Where the heavier nuclei go in LiH₅⁷⁺ as a piece of the simple cubic lattice

Sites 1–6 are fixed at (0,0,1), (0,1,0), (0,1,1), (0,2,1), (1,2,1) and (2,2,1), in units of 1.1. Arrangement I has Li on 1; II has Li on 2; III has Li on 3; IV has Li on 4; V has Li on 5; VI has Li on 6. The other sites hold protons. An electron in ℝ³ has H = −½Δ − Σ Zᵢ/rᵢ in atomic units, Zᵢ being the 6 charges and rᵢ its distances to them. How do I, II, III, IV, V and VI rank by the ground energy E, and by E + U with the nuclear repulsion U?

Bounds are rounded outwards (lower ones down, upper ones up). Differences and the percentage come from the printed bounds.

First, each one's point group, its repulsion, and the upper bound from an atomic orbital exp(−Zᵢrᵢ) on the best site:
I (C₁): U = 7/1.1 + 5/√2.42 + 1/√3.63 + 4/2.2 + 4/√6.05 + 1/√7.26 + 3/√9.68 is in [14.88240, 14.88241]. Site 1 feels the potential 1/1.1 + 1/1.56 + 1/2.2 + 1/2.46 + 1/3.11 ≈ 2.73, and gives E ≤ −7.22.
II (C₁): U = 7/1.1 + 7/√2.42 + 3/√3.63 + 2/2.2 + 2/√6.05 + 3/√7.26 + 1/√9.68 is in [15.59502, 15.59503]. Site 2 feels the potential 1/1.1 + 2/1.56 + 1/1.91 + 1/2.69 ≈ 3.09, and gives E ≤ −7.58.
III (C₁): U = 11/1.1 + 5/√2.42 + 1/√3.63 + 2/2.2 + 4/√6.05 + 1/√7.26 + 1/√9.68 is in [16.96685, 16.96686]. Site 3 feels the potential 3/1.1 + 1/1.56 + 1/2.46 ≈ 3.77, and gives E ≤ −8.26.
IV (C₁): U = 9/1.1 + 5/√2.42 + 1/√3.63 + 6/2.2 + 2/√6.05 + 1/√7.26 + 1/√9.68 is in [16.15373, 16.15374]. Site 4 feels the potential 2/1.1 + 1/1.56 + 2/2.2 ≈ 3.37, and gives E ≤ −7.85.
V (C₁): U = 9/1.1 + 5/√2.42 + 3/√3.63 + 2/2.2 + 4/√6.05 + 1/√7.26 + 1/√9.68 is in [16.19840, 16.19841]. Site 5 feels the potential 2/1.1 + 1/1.56 + 1/1.91 + 1/2.46 ≈ 3.39, and gives E ≤ −7.88.
VI (C₁): U = 7/1.1 + 3/√2.42 + 1/√3.63 + 4/2.2 + 4/√6.05 + 3/√7.26 + 3/√9.68 is in [14.33902, 14.33903]. Site 6 feels the potential 1/1.1 + 1/2.2 + 1/2.46 + 1/2.69 + 1/3.11 ≈ 2.46, and gives E ≤ −6.95.

By Lieb's monotonicity theorem, E can't fall if none of the 15 distances shrinks. No matching of equal nuclei does that for any two of I, II, III, IV, V and VI.

Write E = −k²/2. Relative to −½Δ + k²/2, each k/rᵢ has the eigenvalue 1/n on the nth shell of Sturmians (hydrogen orbitals with exponent k) about its site. Raising these to 1/(N+1) past shell N can only strengthen the attraction, and dropping them only weaken it, so finite matrices enclose E (Birman–Schwinger). The table has these enclosures, and how many of the 15 pairs they order.
N | I | II | III | IV | V | VI | by E | by E+U | time
2 | [−11.0, −5.0] | [−11.0, −5.2] | [−11.0, −5.7] | [−11.0, −5.4] | [−11.0, −5.3] | [−11.0, −4.9] | 0 | 0 | 0.1 s
4 | [−8.37, −6.17] | [−8.48, −6.66] | [−8.89, −7.42] | [−8.66, −6.92] | [−8.64, −6.90] | [−8.29, −5.73] | 0 | 0 | 0.2 s
6 | [−7.71, −6.76] | [−7.96, −7.24] | [−8.51, −7.93] | [−8.19, −7.57] | [−8.17, −7.52] | [−7.51, −6.38] | 4 | 5 | 0.8 s
8 | [−7.51, −7.05] | [−7.81, −7.47] | [−8.40, −8.13] | [−8.06, −7.76] | [−8.04, −7.73] | [−7.26, −6.70] | 10 | 11 | 4.7 s

N = 8 leaves open I/II, I/VI, II/IV, II/V, IV/V in E, and I/II, I/VI, II/IV, IV/V in E + U. The ground state is invariant under its point group, and the same shells give a floor ρ under the second invariant level. So an invariant Gaussian trial function with variance σ² has Temple's E ≥ ⟨H⟩ − σ²/(ρ − ⟨H⟩).
I: 678 functions (17 s) give E ≤ ⟨H⟩ ≤ −7.319855 and σ² ≤ 0.000459; with ρ = −5.28, E(I) ≥ −7.319855 − 0.000459/2.039855 ≥ −7.32009.
II: 678 functions (17 s) give E ≤ ⟨H⟩ ≤ −7.675504 and σ² ≤ 0.000418; with ρ = −5.26, E(II) ≥ −7.675504 − 0.000418/2.415504 ≥ −7.67568.
IV: 678 functions (16 s) give E ≤ ⟨H⟩ ≤ −7.944098 and σ² ≤ 0.000475; with ρ = −5.17, E(IV) ≥ −7.944098 − 0.000475/2.774098 ≥ −7.94427.
V: 678 functions (17 s) give E ≤ ⟨H⟩ ≤ −7.919923 and σ² ≤ 0.000507; with ρ = −5.3, E(V) ≥ −7.919923 − 0.000507/2.619923 ≥ −7.92012.
VI: 678 functions (17 s) give E ≤ ⟨H⟩ ≤ −7.026543 and σ² ≤ 0.000498; with ρ = −5.16, E(VI) ≥ −7.026543 − 0.000498/1.866543 ≥ −7.02681.

With the best bounds above, the differences in E are IV − III in [0.31, 0.46], V − IV in [0.02397, 0.02435], II − V in [0.24424, 0.24462], I − II in [0.35541, 0.35583] and VI − I in [0.29304, 0.29355]. So III < IV < V < II < I < VI. The widest enclosure is 11% of the least difference between III and VI, 1.23319. Despite a smaller U, IV binds the electron better than V. The single orbitals wrongly put V below IV. The differences in E + U are I − VI in [0.24982, 0.25035], II − I in [0.35678, 0.35722], IV − II in [0.28993, 0.29031], V − IV in [0.06863, 0.06903] and III − V in [0.28, 0.43]. So VI < I < II < IV < V < III.